Delsarte–Yudin bounds for 20 particles on the sphere S² with the Yukawa repulsion exp(−2r)/r

N = 20 classical particles lie on the unit sphere in ℝ³, and r is the chord between two. The energy E sums exp(−2r)/r over all 190 pairs, and E₀ is its minimum.

Bounds are rounded outwards (lower ones down, upper ones up). Gaps come from the printed bounds, and shares of the gap are rounded so that they add up.

Write exp(−2r)/r as f(t), with t = x·y = 1 − r²/2. The zonal polynomials of S² are P₁ = t, P₂ = (3t² − 1)/2, P₃ = (5t³ − 3t)/2, P₄ = (35t⁴ − 30t² + 3)/8, P₅ = (63t⁵ − 70t³ + 15t)/8, P₆ = (231t⁶ − 315t⁴ + 105t² − 5)/16, P₇ = (429t⁷ − 693t⁵ + 315t³ − 35t)/16, … By the addition theorem, each structure factor S_k = 1 + (1/10) Σ_pairs P_k(t) is a sum of squares. For h = Σ c_k P_k,
E = 200 c₀ − 10 h(1) + Σ_pairs (f − h) + 10 Σ_(k≥1) c_k S_k,
so E₀ ≥ 200 c₀ − 10 h(1) if h ≤ f and c₁, c₂, … ≥ 0.

Where should h touch f? The uniform moments are ⟨t^j⟩ = 0, 1/3, 0, 1/5, 0, 1/7, 0, … If S₁ to S_m vanished, a particle's 19 partners would have Σ t^j = 20⟨t^j⟩ − 1 = −1, 17/3, −1, 3, −1, 13/7, −1, … up to j = m. Rule m, the Gauss or Radau quadrature for these sums, puts w partners at each root t of a polynomial. As f's derivatives are nonnegative, its Hermite interpolant there is an h ≤ f. Each has c_k ≥ 0, and proves E₀ ≥ 10 Σ w f. The last column is the rule's own 1 + Σ w P_(m+1)(t), which no real configuration can make negative. All entries are calculated from the unrounded t and w.
m | polynomial | t (w) | f(t) | lower bound | S_(m+1)
1 | 19t + 1 | −1/19 (19) | 0.03785 | 7.19 | −8.4
2 | (t + 1)(27t − 7) | −1 (4.71), 7/27 (14.29) | 0.009158, 0.07202 | 10.72 | −8.6
3 | 24t² + 3t − 7 | −0.606 (9.33), 0.481 (9.67) | 0.01548, 0.1280 | 13.82 | −5.3
4 | (t + 1)(35t² − 8t − 7) | −1 (2.04), −0.347 (9.46), 0.576 (7.5) | 0.009158, 0.02285, 0.1721 | 15.26 | −4.8
5 | 55t³ + 15t² − 27t − 3 | −0.801 (4.92), −0.107 (8.09), 0.635 (5.99) | 0.01184, 0.03426, 0.2121 | 16.067 | −2.4
6 | (t + 1)(7t³ − 3t) | −1 (1), −0.655 (5.44), 0 (7.11), 0.655 (5.44) | 0.009158, 0.01446, 0.04179, 0.2283 | 16.279 | 0
The rule for m = 7 is the same. Rule 6 has S₈ = 7.3, S₉ = 0, S₁₀ = −0.81, S₁₁ = 0, S₁₂ = 1.1.

For an explicit h of degree 6, round the nodes to −1, −0.65, −0.65, 0, 0, 0.65, 0.65 (doubled where h is tangent). Calculated unrounded and shown to 5 decimals, f's divided differences are
order 0: 0.00916, 0.01455, 0.01455, 0.04179, 0.04179, 0.22425, 0.22425
order 1: 0.01541, 0.02043, 0.04191, 0.08, 0.28071, 0.85643
order 2: 0.01435, 0.03305, 0.0586, 0.30877, 0.88573
order 3: 0.01871, 0.0393, 0.19244, 0.88762
order 4: 0.02059, 0.1178, 0.53475
order 5: 0.05891, 0.32073
order 6: 0.15868
h = 0.00916 + 0.01541(t + 1) + 0.01435(t + 1)(t + 0.65) + 0.01871(t + 1)(t + 0.65)² + 0.02059(t + 1)(t + 0.65)²t + 0.05891(t + 1)(t + 0.65)²t² + 0.15868(t + 1)(t + 0.65)²t²(t − 0.65)
= 0.04179 + 0.08t + 0.07416t² + 0.05693t³ + 0.19219t⁴ + 0.32073t⁵ + 0.15868t⁶
= 0.12762 + 0.25162 P₁ + 0.23483 P₂ + 0.16532 P₃ + 0.09339 P₄ + 0.04073 P₅ + 0.01099 P₆.
Here f − h = (t + 1)(t + 0.65)²t²(t − 0.65)² f⁽⁷⁾(ξ)/5040 ≥ 0, h(1) = 0.9245 and E₀ ≥ 16.27.

Rule 6 violates S₁₀ ≥ 0. Linear programs go further, with h ≤ f proved in interval arithmetic.
degree | k > 6 held at S_k ≈ 0 | nearest shells t (w) with w ≥ 0.01, uncertified | lower bound | next S_k ≤ −0.002 (k ≤ 22) | seconds
10 | 10 | −0.303 (1.05), 0.021 (6.53), 0.656 (5.4) | 16.290 | S₁₁ = −0.66 | 0.07
11 | 9, 10, 11 | −0.133 (2.66), 0.058 (4.79), 0.657 (5.37) | 16.295 | S₁₂ = −0.016 | 0.06
12 | 9, 10, 11, 12 | −0.132 (2.7), 0.059 (4.75), 0.657 (5.37) | 16.295 | S₁₉ = −0.20 | 0.09
19 | 9, 10, 11, 18, 19 | −0.126 (2.77), 0.06 (4.65), 0.657 (5.36) | 16.295 | S₂₀ = −0.032 | 0.09
22 | 9, 10, 11, 18, 19, 20 | −0.125 (2.78), 0.061 (4.63), 0.657 (5.36) | 16.295 | – | 0.1

The best of 1000 numerical descents has, numerically, the point group D3h, 4 kinds of site (6 + 6 + 6 + 2) and the Delaunay coordinations 5 (×12), 6 (×8), with t from −1 to 0.691. Its verified energy gives 16.295 ≤ E₀ ≤ 16.404. Relative to the upper bound, the gap is 56% at degree 1, 35% at 2, 16% at 3, 7.0% at 4, 2.1% at 5, 0.76% at 6, 0.69% at 10, 0.66% at 11, 0.66% at 12, 0.66% at 19 and 0.66% at 22.

Of the remaining gap of 0.109, Σ (f − h) supplies 54.1% (all shares are uncertified, and from unrounded values). Here the trial's pairs are assigned to the relaxed optimum's nearest shell in t:
r | partners, relaxed | partners, trial | share of gap
0.828 | 5.36 | 5.4 | 40.7%
1.371 | 4.63 | 3.6 | 10.2%
1.500 | 2.78 | 3.6 | 0.3%
1.666 | 0.046 | 0.6 | 0.2%
1.825 | 5.18 | 4.8 | 2.7%
1.998 | 0.70 | 0.9 | under 0.1%
2.000 | 0.29 | 0.1 | under 0.1%
The S_k supply 45.9%, with 11.2% from those that the next table leaves out. Forbidding P_k at degree 22 adds the last column to the relative gap. A 0 means zero within the solvers' tolerance.
k | c_k | relaxed S_k | trial S_k | share of gap | loss
1 | 0.250 | 0 | 0 | 0% | 84%
2 | 0.232 | 0 | 4.8×10⁻⁵ | 0.1% | 50%
4 | 0.0911 | 0 | 0.0071 | 6.0% | 12%
5 | 0.0389 | 0 | 2.9×10⁻⁶ | under 0.1% | 5.0%
6 | 0.0103 | 0 | 0.19 | 18.1% | 1.1%
7 | 0 | 0.30 | 0.80 | 0% | 0
8 | 0 | 6.6 | 5.0 | 0% | 0
9 | 0.00173 | 0 | 0.66 | 10.5% | 0.010%

No slack term can exceed the gap, so a ground state has every r ≥ 0.55 (by interval bounds on the last f − h; the trial's least is 0.786) and S₁ ≤ 0.109/(10c₁) ≤ 0.044, or |Σx| ≤ 0.94.